Choosing N-representability conditions beyond P, Q and G: 5 electrons in 7 orbitals of NiS⁺ at 1.73 Å

NiS⁺, with its nuclei 1.73 Å apart along z. We keep 5 electrons in 7 localized ROHF/def2-TZVP orbitals of the quartet, and freeze the other 38. Filled in the mean field: 1 = σ(Ni–S). Half filled: 2 = px(S), 3 = py(S), 4 = dz²(Ni). Empty: 5 = σ*(Ni–S), 6 = outer πx(Ni–S), 7 = outer πy(Ni–S). Outer orbitals lie beyond the valence shells.

H = Σ h_pq E_pq + ½ Σ (pq|rs)(E_pq E_rs − δ_qr E_ps), where E_pq = a_p†a_q + b_p†b_q, and a and b annihilate up and down electrons. Our bounds are for this finite model, defined by these rounded integrals, with h_pq = h_qp, (pq|rs) = (qp|rs) = (rs|pq) and all others zero. Repulsion integrals under 3 were replaced by their mean field. All energies are in millihartree.
h11 = −2943, h22 = −2255, h33 = −2255, h44 = −2380, h55 = −1526, h66 = −1567, h77 = −1567, h14 = −147, h15 = 137, h26 = −287, h37 = −287, h45 = −90
(11|11) = 627, (11|22) = 442, (11|33) = 442, (11|44) = 451, (11|55) = 295, (11|66) = 422, (11|77) = 422, (22|22) = 453, (22|33) = 407, (22|44) = 350, (22|55) = 250, (22|66) = 379, (22|77) = 352, (33|33) = 453, (33|44) = 350, (33|55) = 250, (33|66) = 352, (33|77) = 379, (44|44) = 862, (44|55) = 361, (44|66) = 370, (44|77) = 370, (55|55) = 280, (55|66) = 246, (55|77) = 246, (66|66) = 362, (66|77) = 334, (77|77) = 362
(12|12) = 42, (13|13) = 42, (14|14) = 37, (15|15) = 31, (16|16) = 52, (17|17) = 52, (23|23) = 23, (24|24) = 6, (25|25) = 7, (26|26) = 58, (27|27) = 7, (34|34) = 6, (35|35) = 7, (36|36) = 7, (37|37) = 58, (45|45) = 23, (46|46) = 7, (47|47) = 7, (56|56) = 7, (57|57) = 7, (67|67) = 14
(11|14) = 18, (11|15) = −70, (11|26) = 94, (11|37) = 94, (11|45) = 29, (22|15) = −49, (22|26) = 28, (22|37) = 29, (22|45) = 23, (33|15) = −49, (33|26) = 29, (33|37) = 28, (33|45) = 23, (44|14) = 130, (44|15) = 34, (44|26) = 116, (44|37) = 116, (44|45) = 89, (55|14) = 24, (55|15) = 8, (55|26) = 41, (55|37) = 41, (55|45) = 15, (66|14) = 11, (66|15) = −34, (66|26) = 38, (66|37) = 37, (66|45) = 23, (77|14) = 11, (77|15) = −34, (77|26) = 37, (77|37) = 38, (77|45) = 23
(12|16) = 41, (12|24) = −10, (12|25) = −8, (12|46) = −9, (12|56) = −10, (13|17) = 41, (13|34) = −10, (13|35) = −8, (13|47) = −9, (13|57) = −10, (14|15) = 14, (14|26) = 17, (14|37) = 17, (14|45) = 22, (15|26) = −3, (15|37) = −3, (16|24) = −10, (16|25) = −6, (16|46) = −11, (16|56) = −10, (17|34) = −10, (17|35) = −6, (17|47) = −11, (17|57) = −10, (23|67) = 13, (24|46) = 6, (26|37) = 44, (26|45) = 12, (27|36) = 7, (34|47) = 6, (37|45) = 12

How cheaply can we bound the energy E of the lowest quartet to within 0.7? The variational 2-RDM (two-electron reduced density matrix) lower bound, or bootstrap, is a semidefinite program. Its unknowns are the one- and two-body moments (expectation values), and it minimizes ⟨H⟩ under conditions that the true state meets. The moments that it finds, the minimizer, need not be those of any state. They can be taken real, and averaged over spin rotations and the changes of orbitals' signs that leave H unchanged. For an open shell, averaging over rotations makes the program smaller but the bound weaker. We start with the sum rules ⟨N⟩ = 5, ⟨E_pq N⟩ = 5⟨E_pq⟩ and ⟨S²⟩ = 15/4, and with ⟨O†O⟩ ≥ 0 for every O that removes two electrons (the P condition), adds two (Q) or moves one (G). At each step we try further conditions, going on to larger ones, up to a limit, if none gains much. We shortlist them by their results, and from that list keep the cheapest that meets the target, or else the cheapest that gains at least nine tenths as much as the best.

For orbital 1, say, α1 = a1†a1, β1 = b1†b1, α1′ = 1 − α1, n1 = E11, m1 = 2 − n1, q1 = n1 − 1, S1 is its spin, and z1, s1 and d1 project on zero, single and double occupation. A configuration lists the number of electrons in each orbital. The upper bound comes from a trial state, here the lowest quartet eigenvector, at −8537.14. Its main configurations, with their weights rounded down, are 2111000 99.2%, 1111100 0.19%, 2001011 0.08%, 0211010 0.08%, 0121001 0.08%, 0111020 0.06%. Numbers are computed in floating point unless they are called proved. Proved bounds are rounded outwards. Unproved energies and gains can be off by 1 in their last digit, as we round them so that they add up. Working uses the printed numbers, an expectation value given without working uses the unrounded moments, and a 0 may be a small number rounded.

Step 1. P, Q and G give −8542.70, which leaves a gap of 5.56. We show a few of the moments, rounded, in units of 10⁻⁴. We mostly pick ones that differ a lot from the trial state's, or that a test below depends on.
moment | meaning | trial state | minimizer
m1 | holes in σ(Ni–S) | 96 | 162
n5 | electrons in σ*(Ni–S) | 36 | 81
z1 | σ(Ni–S) empty | 35 | 79
S1·S2 | spin correlation of σ(Ni–S) and px(S) | 6 | 31
S1·S3 | spin correlation of σ(Ni–S) and py(S) | 6 | 31
E51 | an electron from σ(Ni–S) to σ*(Ni–S) | 43 | 79
E62E73 | electrons from px(S) to outer πx(Ni–S) and from py(S) to outer πy(Ni–S) | −288 | −688
Against the trial state, the minimizer changes the terms of H that move no electrons by +6.6. Among the others, it saves most on moving two electrons from px(S) and py(S) to outer πx(Ni–S) and outer πy(Ni–S) (−3.0), then an electron from σ(Ni–S) to σ*(Ni–S) (−1.7), then two electrons from σ(Ni–S) to px(S) and outer πx(Ni–S) (−1.6).

To find the numbered tests, we scan thousands of simple inequalities at the minimizer, and pick a few that it breaks, favouring short ones with a large estimated gain.

(1) While σ(Ni–S) holds one electron, the other orbitals have spin 1 or 2, to make 3/2 in all. Then S1·S = ½(S² + S1² − (S − S1)²) is 5/4 or −¾. So S1·S ≤ (5/4) s1.
⟨S1·S⟩ = ⟨¾ s1 + S1·S2 + S1·S3 + S1·S4 + S1·S5 + S1·S6 + S1·S7⟩ = ¾(3) + 31 + 31 + (−13) + 7 + (−1) + (−1) ≈ 56
⟨(5/4) s1 − S1·S⟩ = (5/4)(3) − 56 ≈ −52, which is impossible. The trial state gives 1.2.

(2) The spin of px(S) can couple to σ(Ni–S) only while that holds one electron, and S1·S2 is −¾ in a singlet and ¼ in a triplet. So S1·S2 ≤ ¼ s1.
⟨¼ s1 − S1·S2⟩ = ¼(3) − 31 ≈ −30, which is impossible. The trial state gives 1.

Erdahl's T1 condition is ⟨O†O + OO†⟩ ≥ 0 for any sum O of products of three annihilators. The three-body terms cancel. T2 is like T1, but for products of a creator followed by two annihilators. Three sets in braces give the orbitals for each of O's three factors. Doublet or quartet limits O to that spin. We can ask that a few orbitals have a positive reduced density matrix, with only the electron numbers and spins that the other orbitals can complete. Its higher moments are new unknowns, shared with any other condition on those orbitals.
A condition's cost is its number of Lagrange multipliers: one for an equation or inequality, and r(r + 1)/2 for each spin block with r rows, which makes 3724 for P, Q and G. Its least eigenvalue is that of its matrix at the current minimizer, in the moments' units, with a row for each distinct product of operators. Its gain is the rise in the bound when we add it and solve again. A density matrix has a row for each allowed state. Higher moments are chosen to make the least eigenvalue as large as possible, even where kept conditions share them.
To search for good orbitals for a type of condition, we estimate the gains of many choices, solve with up to three of the most promising, and list the best. Other candidates may just take the orbitals of a numbered test. In all we solve with 12 conditions, and list 9.
condition | cost | least eigenvalue | gain
(2) alone | 1 | – | 0.30
(1) alone | 1 | – | 0.34
(1) for every choice of orbitals | 7 | – | 0.41
(2) for every choice of orbitals | 42 | – | 0.68
doublet T2 on {1,5}†{1,5}{2,3} | 136 | −42 | 0.67
density matrices of {1,2,3}, {1,2,5}, {1,2,6} and {1,2,7} | 308 | −5.1 | 1.25
density matrix of {1,2,5,6} | 437 | −1.8 | 1.26
quartet T1 | 630 | 11 | 0.00
quartet T2 on {1,4,6,7}†{1,3,6,7}{2,3,6,7} | 820 | −19 | 0.38
We keep the density matrices of {1,2,3}, {1,2,5}, {1,2,6} and {1,2,7}, and the gap falls to 4.31.

Step 2.
moment | meaning | trial state | minimizer
m1 | holes in σ(Ni–S) | 96 | 141
n5 | electrons in σ*(Ni–S) | 36 | 70
m1q3 | holes in σ(Ni–S) times excess electrons in py(S) | 16 | −21
E31E71 | electrons from σ(Ni–S) to py(S) and from σ(Ni–S) to outer πy(Ni–S) | −286 | −424
E62E73 | electrons from px(S) to outer πx(Ni–S) and from py(S) to outer πy(Ni–S) | −288 | −532

(3) This tests the amplitude for moving two electrons from σ(Ni–S) to py(S) and outer πy(Ni–S) with the T2 operators u = b1†a3b3, v = a7†a1a3 and w = b7†a1b3, writing (u,v) for ⟨u†v + vu†⟩.
(u,u) = ⟨β1′α3β3 + β1α3′β3′⟩ = ⟨½ − ½ q3 − ½ s3 + ½ m1q3⟩ = 5000 − ½(−13) − ½(9978) + ½(−21) = 7
(v,v) = ⟨α1α3α7′ + α1′α3′α7⟩ = ⟨½ − ¼ m1 + ½ q3 − ¼ n7 − ¼ m1q3 + ¼ m1n7 − ¼ q3n7 + ⅓ S1·S3 − ⅓ S1·S7 − ⅓ S3·S7⟩ = 5000 − ¼(141) + ½(−13) − ¼(49) − ¼(−21) + ¼(97) − ¼(−15) + ⅓(5) − ⅓(0) − ⅓(−9) ≈ 4984
(w,w) = ⟨α1β3β7′ + α1′β3′β7⟩ = ⟨½ − ¼ m1 + ½ q3 − ¼ n7 − ¼ m1q3 + ¼ m1n7 − ¼ q3n7 − ⅓ S1·S3 + ⅓ S1·S7 − ⅓ S3·S7⟩ = 5000 − ¼(141) + ½(−13) − ¼(49) − ¼(−21) + ¼(97) − ¼(−15) − ⅓(5) + ⅓(0) − ⅓(−9) ≈ 4981
(u,v) = ⟨−a7†b3†b1a1⟩ = ⟨−½ E31E71⟩ = −½(−424) = 212
(u,w) = ⟨−a3†b7†b1a1⟩ = ⟨−½ E31E71⟩ = −½(−424) = 212
(v,w) = ⟨a3†b7†b3a7⟩ = ⟨−⅔ S3·S7⟩ = −⅔(−9) = 6
For O = 20u − v − w, (O,O) = 400(7) + 4984 + 4981 − 40(212) − 40(212) + 2(6) = −4183, which is impossible. The trial state gives 6367.

We solve with 15 conditions, and list 8.
condition | cost | least eigenvalue | gain
density matrix of {1,3,7} | 77 | −1.8 | 0.42
density matrices of {1,3,7} and {1,4,5} | 154 | −3.3 | 0.84
(3) for every choice of orbitals | 210 | – | 0.04
density matrix of {2,3,6,7} | 437 | −0.79 | 1.04
density matrix of {1,2,5,6} | 437 | −0.53 | 0.23
T1 on {1,4,5}{1,4,5}{2,3,6,7} | 744 | −18 | 0.35
quartet T2 on {1,4,6,7}†{1,3,6,7}{2,3,6,7} | 820 | −7.1 | 0.09
doublet T2 on {1,5,7}†{1,3,4}{3,4,5} | 903 | −33 | 0.58
We keep the density matrix of {2,3,6,7}, and the gap falls to 3.27.

Step 3.
moment | meaning | trial state | minimizer
n5 | electrons in σ*(Ni–S) | 36 | 71
m1n5 | holes in σ(Ni–S) times electrons in σ*(Ni–S) | 37 | 110
n5n7 | electrons in σ*(Ni–S) times electrons in outer πy(Ni–S) | 2 | 36
E51 | an electron from σ(Ni–S) to σ*(Ni–S) | 43 | 59
E75² | a pair from σ*(Ni–S) to outer πy(Ni–S) | 10 | 16

(4) An orbital that is empty or doubly occupied acts as a spin ½ (Anderson's pseudospin), which adding a pair flips. W = ¼[(n5 − 1)(n7 − 1) + (E57² + E75²)] is a product of the pseudospins of σ*(Ni–S) and outer πy(Ni–S). It is ¼ or −¾ if neither is singly occupied, and otherwise 0. So W ≤ ¼(1 − s5).
⟨¼(1 − s5) − W⟩ = ⟨¼ n7 + ½ d5 − ¼ n5n7 − ½ E75²⟩ = ¼(45) + ½(7) − ¼(36) − ½(16) = −2.25, which is impossible. The trial state gives 5.2. Mixing in 2.25/7.45 ≈ 30% of the trial state would repair it, so alone it can close at most that much of the gap.

Braces limit O to some orbitals.
We solve with 13 conditions, and list 8.
condition | cost | least eigenvalue | gain
(4) alone | 1 | – | 0.02
(4) for every choice of orbitals | 42 | – | 0.02
quartet T2 on {1,4,5} | 45 | −5.8 | 0.03
density matrices of {1,3,7} and {1,4,5} | 154 | −2.4 | 0.85
doublet T2 on {1,3,5}†{1,4}{4,5} | 231 | −20 | 0.26
density matrices of {1,2,4}, {1,3,4}, {1,3,7} and {1,4,5} | 308 | −2.4 | 0.96
T2 on {1,5,7}†{3,4}{1,4,5} | 681 | −31 | 0.46
T1 on {4,5}{1,2,5}{1,2,3,4,6} | 925 | −19 | 0.31
We keep the density matrices of {1,2,4}, {1,3,4}, {1,3,7} and {1,4,5}, and the gap falls to 2.31.

Step 4.
moment | meaning | trial state | minimizer
n5 | electrons in σ*(Ni–S) | 36 | 52
q4 | excess electrons in dz²(Ni) | −7 | −19
m1n5 | holes in σ(Ni–S) times electrons in σ*(Ni–S) | 37 | 74
E51 | an electron from σ(Ni–S) to σ*(Ni–S) | 43 | 27
E41E62 | electrons from σ(Ni–S) to dz²(Ni) and from px(S) to outer πx(Ni–S) | −113 | −254
Against the trial state, the minimizer changes the terms of H that move no electrons by +2.66. Among the others, it saves most on moving an electron from σ(Ni–S) to σ*(Ni–S) (−0.85), then two electrons from σ(Ni–S) and px(S) to dz²(Ni) and outer πx(Ni–S) (−0.50), then a pair from σ(Ni–S) to outer πy(Ni–S) (−0.47).

We solve with 24 conditions, and list 11.
condition | cost | least eigenvalue | gain
density matrices of {1,3,7} and {1,4,5} | 154 | 0 | 0.00
quartet T1 on {1,2,3,4,5,6} | 210 | 16 | 0.00
doublet T2 on {1,6}†{2,4}{1,2,5} | 253 | −7.0 | 0.04
density matrices of {1,3,5}, {1,3,6}, {1,4,6} and {1,4,7} | 308 | −0.21 | 0.02
quartet T1 | 630 | 14 | 0.00
T1 on {1,4,5}{1,4,5}{2,3,6,7} | 744 | −9.4 | 0.10
density matrices of {1,2,4,5} and {1,2,4,6} | 874 | −1.3 | 0.82
T1 on {1,2,3,4,5} | 875 | −7.9 | 0.05
T1 on {2,4,5}{1,4,5,6}{2,3,5,7} | 2405 | −9.7 | 0.09
T1 on {1,2,3,4,5,7} | 2695 | −9.8 | 0.08
doublet T2 on {1,2,5,6}†{1,4,5,6}{1,2,4,5,6} | 4656 | −21 | 0.42
The last addition has cut the gain of the density matrices of {1,3,7} and {1,4,5} from 0.85 to 0.00. We keep the density matrices of {1,2,4,5} and {1,2,4,6}, and the gap falls to 1.49.

Step 5.
moment | meaning | trial state | minimizer
m1n7 | holes in σ(Ni–S) times electrons in outer πy(Ni–S) | 48 | 75
m1q3 | holes in σ(Ni–S) times excess electrons in py(S) | 16 | −6
n5n7 | electrons in σ*(Ni–S) times electrons in outer πy(Ni–S) | 2 | 19
E71² | a pair from σ(Ni–S) to outer πy(Ni–S) | −518 | −609
E41E73 | electrons from σ(Ni–S) to dz²(Ni) and from py(S) to outer πy(Ni–S) | −113 | −260

condition | cost | least eigenvalue | gain
density matrices of {1,3,5}, {1,3,6}, {1,4,7} and {1,5,6} | 308 | −0.27 | 0.03
quartet T1 | 630 | 13 | 0.00
doublet T2 on {1,2,5,6}†{1,4,5,6}{1,2,4,5,6} | 4656 | −3.4 | 0.02
all of T1 | 6958 | −8.0 | 0.28
T2 on {1,3,4,5,7}†{3,4,5,7}{1,3,4,5,7} | 8535 | −22 | 0.53
We keep T2 on {1,3,4,5,7}†{3,4,5,7}{1,3,4,5,7}, and the gap falls to 0.96.

Step 6.
moment | meaning | trial state | minimizer
m1 | holes in σ(Ni–S) | 96 | 106
n5 | electrons in σ*(Ni–S) | 36 | 43
m1n6 | holes in σ(Ni–S) times electrons in outer πx(Ni–S) | 48 | 62
E61² | a pair from σ(Ni–S) to outer πx(Ni–S) | −518 | −571
E71² | a pair from σ(Ni–S) to outer πy(Ni–S) | −518 | −577

T2′ extends T2 by letting each of its two squares add its own single annihilators, on any of the same orbitals, to O.
We solve with 6 conditions, and list 5.
condition | cost | least eigenvalue | gain
density matrices of {1,3,5}, {1,3,6}, {1,4,7} and {1,5,6} | 308 | −0.12 | 0.01
density matrix of {1,3,4,7} | 437 | −0.15 | 0.20
all of T1 | 6958 | −1.4 | 0.04
T2 on {2,3,5,6,7}†{2,3,4,5}{2,3,4,6,7} | 14575 | −0.96 | 0.01
T2′ on {1,2,3,4,5,6,7}†{1,3,5}{1,2,3,4,7} | 22876 | −5.8 | 0.40
We keep T2′ on {1,2,3,4,5,6,7}†{1,3,5}{1,2,3,4,7}, and the gap falls to 0.56.

These six additions cost 33338, and meet the target. Leaving out each addition in turn would lose 0.00, 0.12, 0.02, 0.35, 0.02 and 0.40. So T2 on {1,3,4,5,7}†{3,4,5,7}{1,3,4,5,7}, the costliest that the target can spare, could now be dropped, which would save 8535 and leave a gap of 0.58. For comparison, P, Q and G would leave 3.65 with all of T1 at a cost of 6958, or 0.11 with all of T2′ at a cost of 74781.

For the member of the multiplet with Sz = S, which S₊ annihilates, instead of the average over rotations, P, Q and G alone would cost 10675 and leave an energy gap of 0.33.

For the conditions that we kept, the Lagrange multipliers write H as a constant plus terms with nonnegative expectation values (a sum-of-squares certificate, too long to print). Rounding them and the trial state, checking in exact arithmetic and rounding the result outwards proves −8537.70 ≤ E ≤ −8537.14.
Evaluating the certificate in the trial state shows where the remaining gap is, rounded so as to add up: 0.01 in P, 0.02 in Q, 0.19 in G, 0.02 in the density matrix of {2,3,6,7}, 0.02 in the density matrices of {1,2,4}, {1,3,4}, {1,3,7} and {1,4,5}, 0.07 in the density matrices of {1,2,4,5} and {1,2,4,6}, 0.05 in T2 on {1,3,4,5,7}†{3,4,5,7}{1,3,4,5,7} and 0.18 in T2′ on {1,2,3,4,5,6,7}†{1,3,5}{1,2,3,4,7}. The other condition has under 0.01.